Cutting a C₁₂H₁₀ anion with one pentagon and one hexagon into fragments: lower bounds in the Hubbard model

The neutral parent is C₁₂H₁₀, with the SMILES C=C1C=CC=C1c1ccccc1. Its 12 carbons, numbered in that order, have one π orbital each, and the 13 bonds are 1–2–…–12, 2–6 and 7–12. The Hamiltonian is H = −Σ tᵢⱼhᵢⱼ + U Σ nᵢ↑nᵢ↓, where hᵢⱼ = Σσ (c†ᵢσ cⱼσ + h.c.) hops along a bond. The hopping tᵢⱼ is 1.1 on 1–2, 3–4 and 5–6, 0.9 on 2–3, 2–6, 4–5 and 6–7, and 1 on the other bonds, with U = 12.

We bound E₀, the lowest energy of this finite lattice model with 13 π electrons, using interacting pieces of at most six atoms.

Bounds are rounded outwards (lower ones down, upper ones up, after a tiny safety margin that can shift even round values). Gaps and percentages come from the printed numbers.

From above, the best determinant found gives 8.732 and a Lanczos vector of spin 1/2 over 731,808 determinants gives E₀ ≤ 7.216, with a hopping energy of −7.19. For a lower bound, put xᵢ = nᵢ − 1 and qᵢ = xᵢ²/2. Since Σxᵢ = 1, the on-site terms equal 12Σqᵢ + 6, and any multiple μ(Σxᵢ − 1) can be subtracted. If H is cut into pieces, E₀ is at least the sum of their lowest eigenvalues, each taken over all electron numbers N and spins S (Anderson's bound).

Start with the bonds. Each term is shared equally among those of the 13 pieces that contain it. Here μ = 5.4, which leaves a constant of 11.4. Like pieces share a row.

piece | how many | N, S | energy ≥
−1.1h₁₂ + 12q₁ + 4q₂ − 5.4x₁ − 1.8x₂ | 1 | 3, 1/2 | −0.719
−0.9h₂₃ + 4q₂ + 6q₃ − 1.8x₂ − 2.7x₃ | 1 | 3, 1/2 | −0.652
−0.9h₂₆ + 4(q₂ + q₆) − 1.8(x₂ + x₆) | 2 | 3, 1/2 | −0.701
−1.1h₃₄ + 6(q₃ + q₄) − 2.7(x₃ + x₄) | 1 | 3, 1/2 | −0.801
−0.9h₄₅ + 6(q₄ + q₅) − 2.7(x₄ + x₅) | 1 | 3, 1/2 | −0.601
−1.1h₅₆ + 6q₅ + 4q₆ − 2.7x₅ − 1.8x₆ | 1 | 3, 1/2 | −0.852
−h₇₈ + 4q₇ + 6q₈ − 1.8x₇ − 2.7x₈ | 2 | 3, 1/2 | −0.752
−h₈₉ + 6(q₈ + q₉) − 2.7(x₈ + x₉) | 4 | 3, 1/2 | −0.701

So E₀ ≥ 11.4 − 0.719 − 0.652 − 2×0.701 − 0.801 − 0.601 − 0.852 − 2×0.752 − 4×0.701 = 2.065. The pieces' ground states disagree: ⟨q₂⟩ is 0.250 in {2, 6} but 0.295 in {1, 2} (the symmetry-averaged trial state has 0.095). Moving a little of a term to the piece where it contributes the higher energy raises the sum.

The next table tunes the shares, then adds a free-electron piece that spans the whole graph (its minimum is −Σ|one-electron levels|), and then lets overlapping pieces trade terms Sᵢ·Sⱼ, xᵢxⱼ and longer hops that cancel in the sum. Each entry has its own tuned μ. A piece that lies inside a larger one is dropped. A linking piece is a bond that those rings miss, with its neighbours if that makes at most six.

pieces | how many | atoms in each | equal | tuned | free piece | trades | gap/hopping energy | seconds
bonds | 13 | 2 | 2.643 | 2.705 | 2.815 | 2.815 | 61% | 1.9
stars (an atom and its neighbours) | 11 | 3–4 | 5.471 | 6.123 | 6.123 | 6.128 | 15% | 4.1
connected triples | 17 | 3 | 5.019 | 5.566 | 5.566 | 5.576 | 23% | 4.7
pentagons and hexagons with linking pieces | 4 | 4–6 | 6.082 | 6.814 | 6.814 | 6.853 | 5.0% | 14
connected sets of four | 25 | 4 | 5.191 | 6.372 | 6.372 | 6.451 | 11% | 22
bonds with all their neighbours | 12 | 4–6 | 5.756 | 6.541 | 6.541 | 6.647 | 7.9% | 27

For the pentagons and hexagons with linking pieces, the three steps remove 65%, 0% and 3% of the equal shares' gap.

Here is a whole certificate on the pentagons and hexagons with linking pieces, with the shares from the column “tuned” rounded. Here μ = 4.3, which leaves a constant of 10.3. A piece's slack is its mean in the trial state less its bound.

piece | copies | N, S | energy ≥ | slack
−1.1h₁₂ − 0.6h₂₃ − 0.45h₂₆ + 12q₁ + 9.35q₂ + 2.75q₃ + 1.45q₆ − 4.3x₁ − 3.55x₂ − x₃ − 0.5x₆ | 1 | 4, 1 | −0.647 | 0.123
−0.3h₂₃ − 0.1h₂₆ − 1.1h₃₄ − 0.9h₄₅ − 0.4h₅₆ + 1.55q₂ + 9.25q₃ + 12q₄ + 7.4q₅ + 2.25q₆ − 0.4x₂ − 3.3x₃ − 4.3x₄ − 2.65x₅ − 0.75x₆ | 1 | 5, 1/2 | −0.765 | 0.091
−0.35h₂₆ − 0.7h₅₆ − 0.9h₆₇ − 0.3(h₇₈ + h₇,₁₂) + 1.1q₂ + 4.6q₅ + 8.3q₆ + 6.45q₇ + 1.45(q₈ + q₁₂) − 0.35x₂ − 1.65x₅ − 3.05x₆ − 2.15x₇ − 0.5(x₈ + x₁₂) | 1 | 7, 1/2 | −0.775 | 0.175
−0.7(h₇₈ + h₇,₁₂) − (h₈₉ + h₉,₁₀ + h₁₀,₁₁ + h₁₁,₁₂) + 5.55q₇ + 10.55(q₈ + q₁₂) + 12(q₉ + q₁₀ + q₁₁) − 2.15x₇ − 3.8(x₈ + x₁₂) − 4.3(x₉ + x₁₀ + x₁₁) | 1 | 6, 0 | −1.321 | 0.035

So E₀ ≥ 10.3 − 0.647 − 0.765 − 0.775 − 1.321 = 6.792. The slacks add up to 0.424, which is this certificate's gap, and 41% of that lies in the piece on {2, 5, 6, 7, 8, 12}. The best entry in the table of all the cuts gives 6.853 ≤ E₀ ≤ 7.216.